Density-matrix bounds for nitryl fluoride (NO₂F) as the N–O1 bond stretches, (8e, 7o)

The model geometry is planar C2v, with these bond lengths in Å: N–F 1.43; each N–O 1.17. Angle: O1–N–O2 135°. From there N–O1 is set to r = 1.17, 1.4, 1.7, 2, 2.3 and 2.9 Å, the pieces moving rigidly. At each point H is the Coulomb Hamiltonian of 8 electrons in the 7 natural orbitals of a ¹A′ CASSCF/cc-pVDZ solution, with 12 inner orbitals (11 a′, 1 a″) kept full. This finite model is defined by its integrals in double precision, and its lower bounds say nothing about the continuum.

Orbitals at 1.17 Å (Cs labels; main atomic weights):
1 (a′): σ(N–O); O 2p 56%, N 2s 32%
2 (a″): π(N–O); N 2p 54%, O 2p 44%
3 (a′): σ(N–O); O 2p 59%, N 2p 38%
4 (a″): nonbonding π; O 2p 99%
5 (a″): π*(N–O); O 2p 53%, N 2p 43%
6 (a′): σ*(N–O); N 2s 42%, O 2p 39%
7 (a′): σ*(N–O); N 2p 42%, O 2p 34%

E(r) is H's lowest singlet eigenvalue, in millihartree (mEh) from −303.430 hartree. The correlation energy will mean its depth below the restricted Hartree–Fock solution of H that is reached from Φ, the closed-shell determinant of these orbitals with most weight in that state. How do the lower bounds hold up along this path, and do MP2 or coupled cluster fall below them?

Energy bounds are rounded outwards (lower ones down, upper ones up), and MP2, CCSD and CCSD(T) energies towards E. The bounds' gaps, and the percentages that follow, come from the printed numbers.

⟨H⟩ is linear in the one- and two-electron density matrices (the moments), so its minimum under conditions that every state obeys is a lower bound, here certified in interval arithmetic. The minimizing moments are called the optimum. With annihilators a, occupations n = a†a and their total N, ⟨B†B⟩ ≥ 0 for any linear combination B of monomials aa (D), a†a† (Q) or a†a (G). For aaa (T1) or a†aa (T2), the three-electron terms cancel in ⟨B†B + BB†⟩ ≥ 0. The moments are spin-invariant, and obey the sum rules ⟨X(N − 8)⟩ = ⟨XS_z⟩ = 0 for X = 1 or a†a.

Full CI gives the trial state Ψ (¹A′), which is numerically exact, so the gaps below are the lower bounds' own slack.
r | natural occupations | weight of Φ | correlation energy | E ≤
1.17 Å | 1.98 1.97 1.97 1.93 0.09 0.03 0.02 | 0.93 | 132 | −133.812
1.4 Å | 1.98 1.96 1.94 1.90 0.13 0.06 0.02 | 0.90 | 156 | −98.535
1.7 Å | 1.98 1.94 1.91 1.91 0.14 0.09 0.02 | 0.88 | 140 | −26.72
2 Å | 1.99 1.97 1.92 1.77 0.24 0.10 0.03 | 0.83 | 118 | 7.456
2.3 Å | 1.99 1.98 1.92 1.36 0.64 0.09 0.03 | 0.64 | 126 | 4.956
2.9 Å | 1.99 1.98 1.92 1.05 0.95 0.09 0.03 | 0.50 | 136 | −0.858

Lower bounds, with each gap as a share of the correlation energy:
r | DQ | DQG | DQG+T1 | DQG+T1+T2
1.17 Å | −500 (277%) | −145.02 (8.5%) | −137.87 (3.1%) | −134.408 (0.45%)
1.4 Å | −593 (317%) | −114.57 (10%) | −105.32 (4.3%) | −99.993 (0.93%)
1.7 Å | −732 (504%) | −50.5 (17%) | −36.99 (7.3%) | −29.08 (1.7%)
2 Å | −882 (754%) | −9.59 (14%) | 0.24 (6.1%) | 6.508 (0.80%)
2.3 Å | −929 (741%) | −2.87 (6.2%) | 1.70 (2.6%) | 4.562 (0.31%)
2.9 Å | −993 (730%) | −6.22 (3.9%) | −2.93 (1.5%) | −1.027 (0.12%)
mean seconds | 0.1 | 0.2 | 0.5 | 2.8

Next is the DQG optimum, uncertified. An eigenvalue is the least value of a condition's mean square over B with coefficients of norm 1 (– if above −10⁻⁵). At 2 Å, 2.3 Å and 2.9 Å another singlet is so close that the optimum may resemble a mixture of states.
r | DQG gap | largest difference from Ψ's occupations | T1 eigenvalue | T2 eigenvalue | gap closed by T1
1.17 Å | 11.208 | 0.014 | −0.0052 | −0.0066 | 64%
1.4 Å | 16.035 | 0.020 | −0.0094 | −0.013 | 58%
1.7 Å | 23.78 | 0.044 | −0.022 | −0.032 | 57%
2 Å | 17.046 | 0.055 | −0.022 | −0.028 | 58%
2.3 Å | 7.826 | 0.013 | −0.0090 | −0.015 | 58%
2.9 Å | 5.362 | 0.014 | −0.011 | −0.022 | 61%

At 1.17 Å, Ψ has the leading weights |2222000⟩ 0.930, |2220200⟩ 0.028, |2211110⟩ 0.0089 (digits are occupations of that point's natural orbitals, in order). The DQG optimum violates T2, for example on orbitals 2 [π(N–O)], 3 [σ(N–O)], 4 [nonbonding π], 5 [π*(N–O)] and 6, 7 [σ*(N–O)]. Take B₁ = a†₅↓a₇↑a₆↑, B₂ = a†₂↓a₆↑a₃↑ and B₃ = a†₄↓a₇↑a₃↑ (braces are anticommutators).
rounded mean of | Ψ | DQG
{B₁†, B₁} = (1−n₅↓)n₆↑n₇↑ + n₅↓(1−n₆↑)(1−n₇↑) = n₅↓ − n₅↓n₆↑ − n₅↓n₇↑ + n₆↑n₇↑ | 0.0384 | 0.0429
{B₂†, B₂} = (1−n₂↓)n₃↑n₆↑ + n₂↓(1−n₃↑)(1−n₆↑) | 0.0073 | 0.0068
{B₃†, B₃} = n₃↑(1−n₄↓)n₇↑ + (1−n₃↑)n₄↓(1−n₇↑) | 0.0052 | 0.0021
{B₁†, B₂} = −[n₆↑ + (1−n₆↑)]a†₂↓a†₇↑a₅↓a₃↑ = −a†₂↓a†₇↑a₅↓a₃↑ | −0.0052 | −0.0066
{B₁†, B₃} = [n₇↑ + (1−n₇↑)]a†₄↓a†₆↑a₅↓a₃↑ = a†₄↓a†₆↑a₅↓a₃↑ | −0.0090 | −0.0111
{B₂†, B₃} = −[n₃↑ + (1−n₃↑)]a†₄↓a†₆↑a₇↑a₂↓ = −a†₄↓a†₆↑a₇↑a₂↓ | −0.0015 | −0.0025
For B = B₁ + B₂ + 2B₃, the last column gives ⟨B†B + BB†⟩ = 0.0429 + 0.0068 + 4×0.0021 − 2×0.0066 − 4×0.0111 − 4×0.0025 = −0.0095, against 0.0141 in Ψ. Alone, this 3×3 block gives E ≥ −144.61, closing 3.7% of the gap.

That optimum also violates T1, for example on orbitals 3 [σ(N–O)] and 6, 7 [σ*(N–O)]. For B = a₇↑a₆↑a₃↑, {B†, B} = n₃↑n₆↑n₇↑ + (1−n₃↑)(1−n₆↑)(1−n₇↑) = 1 − n₃↑ − n₆↑ − n₇↑ + n₃↑n₆↑ + n₃↑n₇↑ + n₆↑n₇↑ has the mean 0.0002 in Ψ, but −0.0012 in that optimum. Alone, this inequality gives E ≥ −144.85, closing 1.5% of the gap.

At 1.7 Å, where the DQG gap is largest in mEh, Ψ has the leading weights |2222000⟩ 0.878, |2211110⟩ 0.024, |2220200⟩ 0.019. The DQG optimum violates T1, for example on orbitals 2 [π(N–O)], 4 [nonbonding π] and 5 [π*(N–O)]. Take B₁ = a₄↓a₄↑a₂↑, B₂ = a₅↓a₄↑a₂↑ and B₃ = a₅↓a₅↑a₂↑.
rounded mean of | Ψ | DQG
{B₁†, B₁} = n₂↑n₄↑n₄↓ + (1−n₂↑)(1−n₄↑)(1−n₄↓) = 1 − n₂↑ − n₄↑ − n₄↓ + n₂↑n₄↑ + n₂↑n₄↓ + n₄↑n₄↓ | 0.911 | 0.894
{B₂†, B₂} = n₂↑n₄↑n₅↓ + (1−n₂↑)(1−n₄↑)(1−n₅↓) | 0.027 | 0.033
{B₃†, B₃} = n₂↑n₅↑n₅↓ + (1−n₂↑)(1−n₅↑)(1−n₅↓) | 0.030 | 0.026
{B₁†, B₂} = [n₂↑n₄↑ − (1−n₂↑)(1−n₄↑)]a†₄↓a₅↓ = −(1 − n₂↑ − n₄↑)a†₄↓a₅↓ | −0.008 | −0.023
{B₁†, B₃} = [n₂↑ + (1−n₂↑)]a†₄↑a†₄↓a₅↓a₅↑ = a†₄↑a†₄↓a₅↓a₅↑ | −0.135 | −0.152
{B₂†, B₃} = [n₂↑n₅↓ − (1−n₂↑)(1−n₅↓)]a†₄↑a₅↑ = −(1 − n₂↑ − n₅↓)a†₄↑a₅↑ | 0.009 | 0.019
For B = B₁ − 2B₂ + 5B₃, the last column gives ⟨B†B + BB†⟩ = 0.894 + 4×0.033 + 25×0.026 + 4×0.023 − 10×0.152 − 20×0.019 = −0.132, against 0.271 in Ψ. Alone, this 3×3 block gives E ≥ −50.2, closing 1.3% of the gap.

That optimum also violates T2, for example on orbitals 3 [σ(N–O1)], 4 [nonbonding π] and 5 [π*(N–O)]. Take B₁ = a†₄↓a₅↑a₃↓ and B₂ = a†₃↑a₅↑a₄↑.
rounded mean of | Ψ | DQG
{B₁†, B₁} = n₃↓(1−n₄↓)n₅↑ + (1−n₃↓)n₄↓(1−n₅↑) = n₄↓ − n₃↓n₄↓ + n₃↓n₅↑ − n₄↓n₅↑ | 0.043 | 0.045
{B₂†, B₂} = (1−n₃↑)n₄↑n₅↑ + n₃↑(1−n₄↑)(1−n₅↑) | 0.010 | −0.001
{B₁†, B₂} = [n₅↑ + (1−n₅↑)]a†₃↑a†₃↓a₄↓a₄↑ = a†₃↑a†₃↓a₄↓a₄↑ | 0.010 | 0.018
The last column's −0.001 for B₂ is already impossible, and the cross term makes it worse. For B = B₁ − 2B₂, ⟨B†B + BB†⟩ = 0.045 − 4×0.001 − 4×0.018 = −0.031, against 0.043 in Ψ. Alone, this 2×2 block gives E ≥ −50.3, closing 0.8% of the gap.

At 2.9 Å, Ψ has the leading weights |2222000⟩ 0.495, |2220200⟩ 0.450, |2202020⟩ 0.017. The DQG optimum violates T1, for example on orbitals 2 [σ(N–O2)], 5 [O1 2p] and 7 [σ*(N–O2)]. For B = a₇↑a₅↓a₂↑, {B†, B} = n₂↑n₅↓n₇↑ + (1−n₂↑)(1−n₅↓)(1−n₇↑) = 1 − n₂↑ − n₅↓ − n₇↑ + n₂↑n₅↓ + n₂↑n₇↑ + n₅↓n₇↑ has the mean 0.001 in Ψ, but −0.003 in that optimum. Alone, this inequality gains next to nothing.

MP2, CCSD (iterated from the CISD amplitudes) and CCSD(T) are floating-point values for the same H, on the restricted Hartree–Fock solution that Φ relaxes to.
r | HOMO–LUMO gap (hartree) | MP2 | CCSD | CCSD(T)
1.17 Å | 0.68 | −112.6 | −129.8 | −132.75
1.4 Å | 0.58 | −68.4 | −91.3 | −96.5
1.7 Å | 0.58 | 13.0 | −20.8 | −24.0
2 Å | 0.63 | 38.8 | 9.25 | 8.22
2.3 Å | 0.62 | 47.5 | 6.14 | 5.44
2.9 Å | 0.61 | 52.7 | 0.00 | −0.39
All the values shown lie above the upper bounds, and so above E.

One point's lower bound and another's upper bound enclose E(2.9 Å) − E(1.17 Å), which the trial energies put at 132.954.
conditions | at least | at most | width over that
DQG | −6.22 − (−133.812) = 127.592 | −0.858 − (−145.02) = 144.162 | 12%
DQG+T1 | −2.93 − (−133.812) = 130.882 | −0.858 − (−137.87) = 137.012 | 4.6%
DQG+T1+T2 | −1.027 − (−133.812) = 132.785 | −0.858 − (−134.408) = 133.55 | 0.58%
DQG proves that 1.17 Å is the lowest of these points in this orbital space, whereas DQ cannot rule out 1.4 Å, 1.7 Å, 2 Å, 2.3 Å or 2.9 Å.